Three lower bounds compared for a cosh-type well in four-dimensional hyperbolic space

(a) A particle in four-dimensional hyperbolic space of curvature −1 has H = −∇² + V with V = 9 cosh⁴r − 8 sech²r (ħ²/2m = 1), where r is the distance from a fixed point. E₀ is its lowest energy. Bound E₀ by a solvable potential, by a factorization and by Temple's inequality.
(b) As in (a), with V = 9 cosh⁴r − 20 sech²r.

Bounds are rounded outwards (lower ones down, upper ones up), and energy variances are rounded up. Gaps, percentages and ratios of misses come from the rounded numbers as printed.

(a) The ground state has no node, so work among radial states. Here ∇²ψ = ψ″ + 3ψ′ coth r, with weight sinh³r. Put y = sech²r ∈ (0, 1], so that y′ = −2y tanh r, tanh²r = 1 − y and V = 9/y² − 8y.

The Pöschl–Teller potential V₀ = −56y has levels eₙ = 9/4 − (11/2 − 2n)² for n < 11/4, and a continuum from 9/4. Since
  y²(V − V₀ − 207/4) = 9 − 207y²/4 + 48y³ = 48y(y − 3/4)² + (81/4)(y − 2/3)² ≥ 0
min–max gives E₀ ≥ −28 + 207/4 = 95/4.

For real W(r), integrating ‖ψ′ + Wψ‖² by parts gives H = A†A + U, with A = d/dr + W and U = V + div W − W², where div W = W′ + 3W coth r. As A†A ≥ 0, E₀ ≥ inf U, and a number lies under U if the difference can be written with no negative term. With W = (a/y + b + ky) tanh r, U = (9 − a²)/y² + (a² − 2ab + 5a)/y + 2ab − 2ak − b² − a + 3b + (2ak + b² − 2bk + b + k − 8)y + (2bk − k² + 3k)y² + k²y³, and inf U is largest near a = 3.00, b = 3.70 and k = −0.398. For W = (3/y + 37/10 − 2y/5) tanh r,
  div W = 15/y + 81/10 + 33y/10 − 6y²/5 and W² = 9/y² + 66/(5y) − 1091/100 − 57y/4 + 78y²/25 − 4y³/25
  U = 9/(5y) + 1901/100 + 191y/20 − 108y²/25 + 4y³/25
  y(U − 131/5) = 9/5 − 719y/100 + 191y²/20 − 108y³/25 + 4y⁴/25 = (1 − y)[(y − 2/3)²(101591/26400 − 4y/25) + (867/8800)(y − 146/153)²] ≥ 0
so E₀ ≥ 131/5 = 26.2.

Let E₁ be the next level in this sector. The Pöschl–Teller potential V₀ = −90y has levels eₙ = 9/4 − (15/2 − 2n)² for n < 15/4, and a continuum from 9/4. Since
  y²(V − V₀ − 369/5) = 9 − 369y²/5 + 82y³ = (y − 3/5)²(123/5 + 82y) + 18/125 ≥ 0
min–max gives E₁ ≥ −28 + 369/5 = 229/5. If E₁ ≥ ρ, then (H − E₀)(H − ρ) ≥ 0, so a state of mean energy η < ρ and variance σ² gives Temple's bounds η − σ²/(ρ − η) ≤ E₀ ≤ η.

For ψ = φ = (sech r)^(17/2), (H + 187/4)ψ = (9/y² + 291y/4)φ. Averaging over the normalized φ², ⟨yⁿ⁺¹⟩/⟨yⁿ⟩ = (n + 7)/(n + 9), so ⟨1/y⁴⟩ = 14/3, ⟨1/y²⟩ = 28/15, ⟨1/y⟩ = 4/3, ⟨y⟩ = 7/9 and ⟨y²⟩ = 28/45. Then
  (ψ, (H + 187/4)ψ) = ⟨9/y² + 291y/4⟩ = 84/5 + 679/12 = 4403/60
  ‖(H + 187/4)ψ‖² = ⟨81/y⁴ + 2619/(2y) + 84681y²/16⟩ = 378 + 1746 + 65863/20 = 108343/20
so η = −187/4 + 4403/60 = 799/30 and σ² = 108343/20 − (4403/60)² < 32.1. Thus E₀ ≥ 799/30 − 32.1/(229/5 − 799/30) = 86107/3450 > 24.95.

So 26.20 ≤ E₀ ≤ 26.64, a gap of 1.7% of the zero-point energy (25.2). Numerically (uncertified) E₀ ≈ 26.226. On the same scale the lower bounds 23.75, 26.20 and 24.95 miss it by 9.8%, 0.10% and 5.1%, and the upper by 1.6%. Here the factorization comes 1.276/0.026 ≈ 49 times closer than Temple's inequality.

(b) Put y = sech²r ∈ (0, 1], so that y′ = −2y tanh r, tanh²r = 1 − y and V = 9/y² − 20y.

The Pöschl–Teller potential V₀ = −56y has levels eₙ = 9/4 − (11/2 − 2n)² for n < 11/4, and a continuum from 9/4. Since
  y²(V − V₀ − 214/5) = 9 − 214y²/5 + 36y³ = (y − 4/5)²(54/5 + 36y) + 4(y − 18/25)² + 9/625 ≥ 0
min–max gives E₀ ≥ −28 + 214/5 = 74/5.

With W = (a/y + b) tanh r, U = (9 − a²)/y² + (a² − 2ab + 5a)/y + 2ab − b² − a + 3b + (b² + b − 20)y, and inf U is largest near a = 3.00 and b = 4.00. For W = (3/y + 4) tanh r,
  div W = 15/y + 9 + 4y and W² = 9/y² + 15/y − 8 − 16y
  U = 17
so E₀ ≥ 17.

The Pöschl–Teller potential V₀ = −110y has levels eₙ = 9/4 − (17/2 − 2n)² for n < 17/4, and a continuum from 9/4. Since
  y²(V − V₀ − 315/4) = 9 − 315y²/4 + 90y³ = (y − 7/12)²(105/4 + 90y) + 13/192 ≥ 0
min–max gives E₁ ≥ −40 + 315/4 = 155/4.

For ψ = φ = (sech r)^(19/2), (H + 247/4)ψ = (9/y² + 319y/4)φ. Averaging over the normalized φ², ⟨yⁿ⁺¹⟩/⟨yⁿ⟩ = (n + 8)/(n + 10), so ⟨1/y⁴⟩ = 18/5, ⟨1/y²⟩ = 12/7, ⟨1/y⟩ = 9/7, ⟨y⟩ = 4/5 and ⟨y²⟩ = 36/55. Then
  (ψ, (H + 247/4)ψ) = ⟨9/y² + 319y/4⟩ = 108/7 + 319/5 = 2773/35
  ‖(H + 247/4)ψ‖² = ⟨81/y⁴ + 2871/(2y) + 101761y²/16⟩ = 1458/5 + 25839/14 + 83259/20 = 882027/140
so η = −247/4 + 2773/35 = 2447/140 and σ² = 882027/140 − (2773/35)² < 23.1. Thus E₀ ≥ 2447/140 − 23.1/(155/4 − 2447/140) > 16.39.

So 17.00 ≤ E₀ ≤ 17.48, a gap of 1.7% of the zero-point energy (28.0). Numerically (uncertified) E₀ ≈ 17.000. On the same scale the lower bounds 14.80, 17.00 and 16.39 miss it by 7.9%, under 0.01% and 2.2%, and the upper by 1.7%.